Four spin-½ fermions in a quartic double well, in one dimension

Four spin-½ fermions (ħ = m = 1) move in the continuum on the whole line, in the potential v(x) = 0.1x⁴ − 0.6x². They have the softened dipolar repulsion w(r) = 1/(r² + 1)^(3/2). E is the lowest singlet, and E′ the lowest triplet.

Bounds, including those on v, orbital energies and Onsager's cost, are rounded outwards (lower ones down, upper ones up). Gaps and the percentage recovered come from the printed numbers.

Cutting the line at ±5 with Neumann conditions can only lower E, and v ≥ 47.500 outside. With one, two, three or four particles out there, their repulsion dropped and the rest bounded as below, the energy is at least −0.071 + 47.500 = 47.429, −0.433 + 2 × 47.500 = 94.567, −0.322 + 3 × 47.500 = 142.178 or 4 × 47.500 = 190.000. So a lower bound for |x| < 5 holds on the whole line, up to 47.429.

Inside the cuts, orbitals 1 to 5 have energies of at least −0.322, −0.120, 0.766, 1.627, 2.690. Dropping w gives E ≥ −2 × 0.322 − 2 × 0.120 = −0.884.

Onsager: w is positive definite, so the four particles with countercharges 0.8, 1, 1 and 0.8 at −2, −1, 1 and 2 have energy ≥ 0, self-terms included. In place of their repulsion, v gains 0.8w(|x + 2|) + w(|x + 1|) + w(|x − 1|) + 0.8w(|x − 2|), at a cost of ½(4 + 0.8² + 1² + 1² + 0.8²)w(0) + 1.6w(1) + w(2) + 1.6w(3) + 0.64w(4) ≤ 4.355. The new levels inside the cuts give E ≥ 2 × 0.874 + 2 × 1.106 − 4.355 = −0.395, recovering 34% of w's effect (about 1.43).

A preliminary trial state gives E ≤ 0.55. Bazley's inequality w ≥ P[P(w + c)⁻¹P]⁻¹P − c holds for any projection P and shift c > 0. If P keeps the orbital products with energy under the cutoff 0.55 + 6c, all others stay at or above 0.55, and a finite matrix gives the bound. Projected singly, the pairs in the orbitals (1,1,2,2), even or odd under exchange, would trade means for harmonic means:
pair | number | ⟨w⟩ | 1/⟨1/(w + 0.05)⟩ − 0.05
(1,1) even | 1 | 0.344 | 0.125
(1,2) odd | 3 | 0.323 − 0.251 ≈ 0.072 | 0.044
(1,2) even | 1 | 0.323 + 0.251 ≈ 0.574 | 0.356
(2,2) even | 1 | 0.347 | 0.091
First order is about −0.884 + 0.344 + 3 × 0.072 + 0.574 + 0.347 ≈ 0.597. The cutoff 0.85 keeps three singlets and gives 0.210. The best trial state's main configurations in the first eight orbitals have these uncertified weights.
orbitals | energy | in that matrix's lowest state | in the best trial state
(1,1,2,2) | −2 × 0.322 − 2 × 0.120 = −0.884 | 0.9994 | 0.9766
(1,2,2,3) | −0.322 − 2 × 0.120 + 0.766 = 0.204 | 0.0006 | 0.0050
(1,1,2,4) | −2 × 0.322 − 0.120 + 1.627 = 0.863 | left out | 0.0043
(2,2,3,3) | −2 × 0.120 + 2 × 0.766 = 1.292 | left out | 0.0031
(1,2,3,4) | −0.322 − 0.120 + 0.766 + 1.627 = 1.951 | left out | 0.0030
(1,1,3,3) | −2 × 0.322 + 2 × 0.766 = 0.888 | left out | 0.0024
(1,2,2,5) | −0.322 − 2 × 0.120 + 2.690 = 2.128 | left out | 0.0018
all others | – | under 0.0005 | 0.0038

Rayleigh–Ritz with walls at ±5 gives upper bounds, and gaps are relative to w's effect, 1.43.
c | cutoff | Neumann states | lower | upper | gap | time
0.05 | 0.85 | 3 | 0.21 | 0.60 | 27% | 30 ms
0.2 | 1.75 | 8 | 0.37 | 0.58 | 15% | 30 ms
0.5 | 3.55 | 25 | 0.500 | 0.550 | 3.5% | 30 ms
1 | 6.55 | 76 | 0.5336 | 0.5433 | 0.68% | 50 ms
2 | 12.55 | 308 | 0.5408 | 0.5421 | 0.091% | 0.11 s
3 | 18.55 | 770 | 0.54166 | 0.54188 | 0.015% | 0.37 s
At the fixed cutoff 12.55, c = 0.1 gives 0.53558, c = 1 gives 0.54008, c = 2 gives 0.54088 and c = 2.2 gives only the omitted states' 12.55 − 6 × 2.2 = −0.65. Altogether 0.54166 ≤ E ≤ 0.54188.

The same method encloses the other states.
state | bound without w (inside the cuts) | main orbitals and weight | lower | upper | minus E
lowest triplet | 0.002 | (1,1,2,3), 96% | 1.32541 | 1.32564 | [0.78353, 0.78398]
lowest quintet | 1.951 | (1,2,3,4), 99% | 2.890143 | 2.890175 | [2.348263, 2.348515]
The ratio of the quintet's excitation energy to the triplet's lies in [2.9953, 2.9974].

Other repulsions give:
w | E | E′ − E
0.1/(r² + 1)^(3/2) | [−0.73406, −0.73404] | [0.87643, 0.87650]
0.25/(r² + 1)^(3/2) | [−0.51505, −0.51501] | [0.86252, 0.86272]
0.5/(r² + 1)^(3/2) | [−0.15617, −0.15573] | [0.83752, 0.83847]
1.5/(r² + 1)^(3/2) | [1.2116, 1.2132] | [0.7236, 0.7270]